Band minimum with Rashba spin–orbit coupling, in an oblique lattice with plane group p1

A spin-½ particle in the infinite plane has H = p² + 0.8 p₁σy − 0.8 p₂σx + V, where p₁ and p₂ are the components of −i∇ along ∇x and across it (on the side of ∇y), and

V = −0.6 C₁ − 0.5 C₂ − 0.5 C₃
C₁ = sin x
C₂ = cos y
C₃ = cos(x − y)

The coordinates are the phases bᵢ·r of the cell's reciprocal basis, so ∇² = ∂x² + 0.5∂x∂y + 2∂y², with energies in units of ħ²b₁²/2m. Reciprocal vectors G = (h, j) have integer entries, and |G|² = h² + 0.5hj + 2j². Bound its least energy E₁ over all Bloch vectors. Γ is the point k = 0.

Bounds are rounded outwards (lower ones down, upper ones up), and squared distances are rounded up. Percentages come from the printed numbers.

Term by term V ≥ −(0.6×1 + 0.5×1 + 0.5×1) = −1.6, and subdividing the cell proves V ≥ v = −1.39. First bound E₀, the least energy of p² + V, whose eigenfunction is positive and so fully symmetric.

function | t = p² | mean square
f₁ = 1 | 0 | 1
f₂ = sin x | 1 | 1/2
f₃ = cos y | 2 | 1/2
f₄ = sin y | 2 | 1/2
f₅ = cos(x − y) | 2.5 | 1/2
f₆ = sin(x − y) | 2.5 | 1/2
f₇ = sin(x + y) | 3.5 | 1/2
f₈ = cos 2x | 4 | 1/2
f₉ = sin(2x − y) | 5 | 1/2

C₁f₁ = f₂
C₂f₁ = f₃
C₃f₁ = f₅
Vf₁ = −0.6 f₂ − 0.5 f₃ − 0.5 f₅
C₁f₂ = (1/2) f₁ − (1/2) f₈
C₂f₂ = (1/2) f₆ + (1/2) f₇
C₃f₂ = (1/2) f₄ + (1/2) f₉
Vf₂ = −0.3 f₁ − 0.25 f₄ − 0.25 f₆ − 0.25 f₇ + 0.3 f₈ − 0.25 f₉

Orthogonal to f₁ and f₂, p² + V ≥ t + v ≥ 1 − 1.39 = −0.39. So E = −0.391 is a lower bound if the Schur complement of p² + V − E on f₁ and f₂ is nonnegative. Each other function lowers that by at most the product of its couplings over t + v − E, which leaves [[a, b], [b, c]], with
a = 0.391 − 0.125/1.001 − 0.125/1.501 ≥ 0.1828
c = 0.6955 − 0.03125/1.001 − 0.03125/1.501 − 0.03125/2.501 − 0.045/3.001 − 0.03125/4.001 ≥ 0.6081
b = −0.3
As a > 0 and ac ≥ b², E₀ ≥ −0.391. From above, f₁ + u f₂ has energy (−0.6 u + 0.5 u²)/(1 + 0.5 u²), and u = 0.52 gives E₀ ≤ −0.155. More functions give −0.2726 ≤ E₀ ≤ −0.2725.

Without V the least energy is min [p² − 0.8 |p|] = −0.16, so E₁ ≥ −1.550. Multiplying the minimizing spinor plane wave by that eigenfunction gives E₁ ≤ E₀ − 0.16 ≤ −0.432. Completing squares, H = (p₁ + 0.4σy)² + (p₂ − 0.4σx)² − 0.32 + V. A gauge field, even a matrix one, can't bring the kinetic energy below that of the spinor's modulus, so this diamagnetic inequality gives E₁ ≥ E₀ − 0.32 ≥ −0.593. Or give a share s of p² to the spin terms and the rest to V, and add the two parts' least energies. These rows include the best of s = 0.1, 0.2, …, 0.9:

s | spin part ≥ | lattice part ≥ | E₁ ≥
0.3 | −0.534 | −0.367 | −0.901
0.5 | −0.320 | −0.470 | −0.790
0.7 | −0.229 | −0.634 | −0.863

The equal energies at ±k (time reversal) leave 1/2 of the zone, a polygon with corners (4/31, −16/31), (−4/31, 16/31), (19/31, −14/31), (12/31, 14/31) and (12/31, −17/31). Keep 138 spinor waves, and use H ≥ p² − 0.8 |p| − 1.39 on the rest, with |p| ≥ |G| − max |k|, in a Schur complement at energy 0.7, to get a lower matrix. Cut the domain into cells, and let μ be the lower matrix's least eigenvalue at k, which is at most the lowest band there. For any point c, μ − |k − c|² is concave in k, so its least value at the corners bounds the whole cell. With rounded entries, eight triangles give E₁ ≥ −0.597:

corners | μ there | c | squared distance to c | least difference
(0, 0), (−4/31, 16/31), (6/31, 7/31) | −0.411, −0.437, −0.507 | (−0.03, 0.27) | 0.143, 0.119, 0.049 | −0.556
(4/31, −16/31), (0, 0), (8/31, −1/31) | −0.437, −0.411, −0.459 | (0.2, −0.26) | 0.146, 0.150, 0.114 | −0.583
(4/31, −16/31), (19/31, −14/31), (8/31, −1/31) | −0.437, −0.452, −0.459 | (0.29, −0.29) | 0.147, 0.131, 0.130 | −0.589
(4/31, −16/31), (19/31, −14/31), (12/31, −17/31) | −0.437, −0.452, −0.452 | (0.39, −0.48) | 0.076, 0.055, 0.010 | −0.513
(6/31, 7/31), (−4/31, 16/31), (12/31, 14/31) | −0.507, −0.437, −0.452 | (0.14, 0.36) | 0.036, 0.101, 0.090 | −0.543
(8/31, −1/31), (0, 0), (12/31, 14/31) | −0.459, −0.411, −0.452 | (0.23, 0.23) | 0.135, 0.186, 0.141 | −0.597
(8/31, −1/31), (1/2, 0), (12/31, 14/31) | −0.459, −0.459, −0.452 | (0.32, 0.21) | 0.129, 0.102, 0.130 | −0.588
(8/31, −1/31), (19/31, −14/31), (1/2, 0) | −0.459, −0.452, −0.459 | (0.48, −0.22) | 0.099, 0.110, 0.100 | −0.562

Ritz's value at about (0.438, 0.225), found by the bisection below, gives E₁ ≤ −0.513511. The slack is the distance to the best upper bound, as a share of E₀ − E₁ ≈ 0.241. Now bisect the worst cell repeatedly, each half keeping its parent's bound if that is better. Here the corner values and distances aren't rounded.

method | E₁ ≥ | slack | time
diamagnetic | −0.593 | 33% | –
sharing, s = 0.5 | −0.790 | 115% | –
three triangles | −0.974 | 191% | 43 ms
eight triangles | −0.594 | 33% | 0.2 s
30 triangles | −0.5233 | 4.1% | 0.7 s
120 triangles | −0.513607 | 0.040% | 2.7 s
500 triangles | −0.513512 | 0.00041% | 12 s

So −0.513512 ≤ E₁ ≤ −0.513511. At Γ the band is at least −0.411, so the minimum isn't there. The spin terms gain between 1.50 and 1.51 times what they do without V. At other couplings:

spin–orbit terms times | E₀ − E₁ | without V | a near-best k
0.5 | [0.058, 0.059] | 0.040 | (−0.03, 0.14)
1 | [0.240, 0.242] | 0.160 | (0.44, 0.23)
1.5 | [0.519, 0.520] | 0.360 | (0.58, −0.35)